Five pairs in 10 levels with a shell gap, with a repulsion that is offset near the Fermi level

A grain has 10 twofold levels at ε₁, …, ε₁₀ = 0, 1, 2, 3, 4, 7, 8, 9, 10, 11. With b_i† creating a pair in level i and n_i = b_i†b_i = 0 or 1, H = Σ 2ε_i n_i − Σ G_ij b_i†b_j, where G_ij = 0 if both i and j lie in 3…8, and −0.6 otherwise. Bound the lowest energy E of 10 electrons that are all paired (252 states).

Bounds are rounded outwards (lower ones down, upper ones up). Gaps come from the printed numbers.

The best single filling of five levels gives E ≤ 20 + 1.2 = 21.2. Second-order perturbation theory lowers that by 0.6²/11.4 + 0.6²/12.6 + 0.6²/13.4 + 0.6²/13.4 + … (16 terms) ≈ 0.366, to 20.834, which the bounds below show to be under E. ⟨H⟩ is linear in the positive matrix P_ij = ⟨b_i†b_j⟩ of trace 5, and a single pair's energies are ≥ 0.26, 2.17, 4.23, 6.11, …, so E ≥ 5·0.26 = 1.30. Yang's cap of 5·6/10 = 3 on P's eigenvalues gives E ≥ 3·0.26 + 2·2.17 ≥ 5.12.

Projected BCS gives E ≤ 20.9595 and diagonalization gives E ≤ 20.8709, a gain of 0.3291 on the single filling, and gaps are shares of that. Minimizing ⟨H⟩ under more and more conditions that every state obeys (⪰ 0 marks a Gram matrix) gives lower bounds:
(1) P ⪰ 0, ⟨n_i⟩ ≤ 1 and Σ⟨n_i⟩ = 5 (55 moments, 20 ms): E ≥ 14.6267, gap 1897%. This optimum has |P(1,2)| = 1.00, above √((1 − ⟨n₁⟩)(1 − ⟨n₂⟩)) = √((1 − 1.00)(1 − 1.00)), which (2) forbids.
(2) Holes, ⟨b_i b_j†⟩ ⪰ 0 (55 moments, 20 ms): E ≥ 20.8687, gap 0.67%.
(3) Positive density matrices for all 45 sets of two levels (100 moments, 80 ms): E ≥ 20.8687, no gain to these digits.
(4) ⟨n_i n_j⟩ ⪰ 0 and Σ_j ⟨n_i n_j⟩ = 5⟨n_i⟩ (100 moments, 90 ms): E ≥ 20.8687, no gain to these digits.
(5) The 20 matrices ⟨m b_i†b_j + (1 − m) b_j b_i†⟩ ⪰ 0, with m = n_k or 1 − n_k and i, j ≠ k (100 moments, 0.1 s): E ≥ 20.8687, no gain to these digits.
(6) Both halves of (5) separately, with Σ_(k≠i,j) ⟨n_k b_i†b_j⟩ = 4 P_ij for i ≠ j (460 moments, 0.3 s): E ≥ 20.8697, gap 0.36%.
At (5), dropping (2) gives 20.8467, (3) gives 20.8687 and (4) gives 20.8687.

Some of the moments at some of these optima (uncertified), beside the trial states':
optimum | (1) | (2) | (4) | projected BCS | diagonalization
⟨n₁⟩ | 1.00 | 0.99 | 0.99 | 1.00 | 0.99
⟨n₂⟩ | 1.00 | 0.99 | 0.99 | 1.00 | 0.99
⟨n₃⟩ | 1.00 | 1.00 | 1.00 | 1.00 | 1.00
⟨n₄⟩ | 1.00 | 1.00 | 1.00 | 1.00 | 1.00
⟨n₅⟩ | 0.93 | 1.00 | 1.00 | 1.00 | 1.00
⟨n₆⟩ | 0.03 | 0.005 | 0.005 | 0.002 | 0.005
⟨n₇⟩ | 0.02 | 0.003 | 0.003 | 0.002 | 0.003
⟨n₈⟩ | 0.01 | 0.003 | 0.003 | 0.001 | 0.003
⟨n₉⟩ | 0.003 | 0.01 | 0.01 | 0.004 | 0.01
⟨n₁₀⟩ | 0.003 | 0.005 | 0.005 | 0.003 | 0.004
P(5,1) | −0.97 | 0.0003 | 0.0003 | 0.003 | 0.0003
P(5,4) | 0.97 | 0.004 | 0.004 | 0.002 | 0.003
P(5,6) | 0.17 | 0.02 | 0.02 | −0.02 | 0.02
P(5,7) | 0.13 | 0.01 | 0.01 | −0.02 | 0.01
P(5,10) | −0.05 | −0.04 | −0.04 | −0.02 | −0.04
P's top eigenvalue | 5.00 | 1.01 | 1.01 | 1.02 | 1.01

In all, E is 20.8697 to 20.8709, with the lower bound from step (6), whose own certificate isn't printed. Other sectors are bounded by separate runs of step (6) and of the trial states. A single electron added to level 6 blocks it and brings ε = 7, for an energy of 27.9244 to 27.9251, while 5 pairs have 20.8697 to 20.8709 and 6 have 34.8302 to 34.8323. The first minus the mean of the other two, an odd–even difference, is 0.0728 to 0.0752, so an unpaired electron in this level costs energy.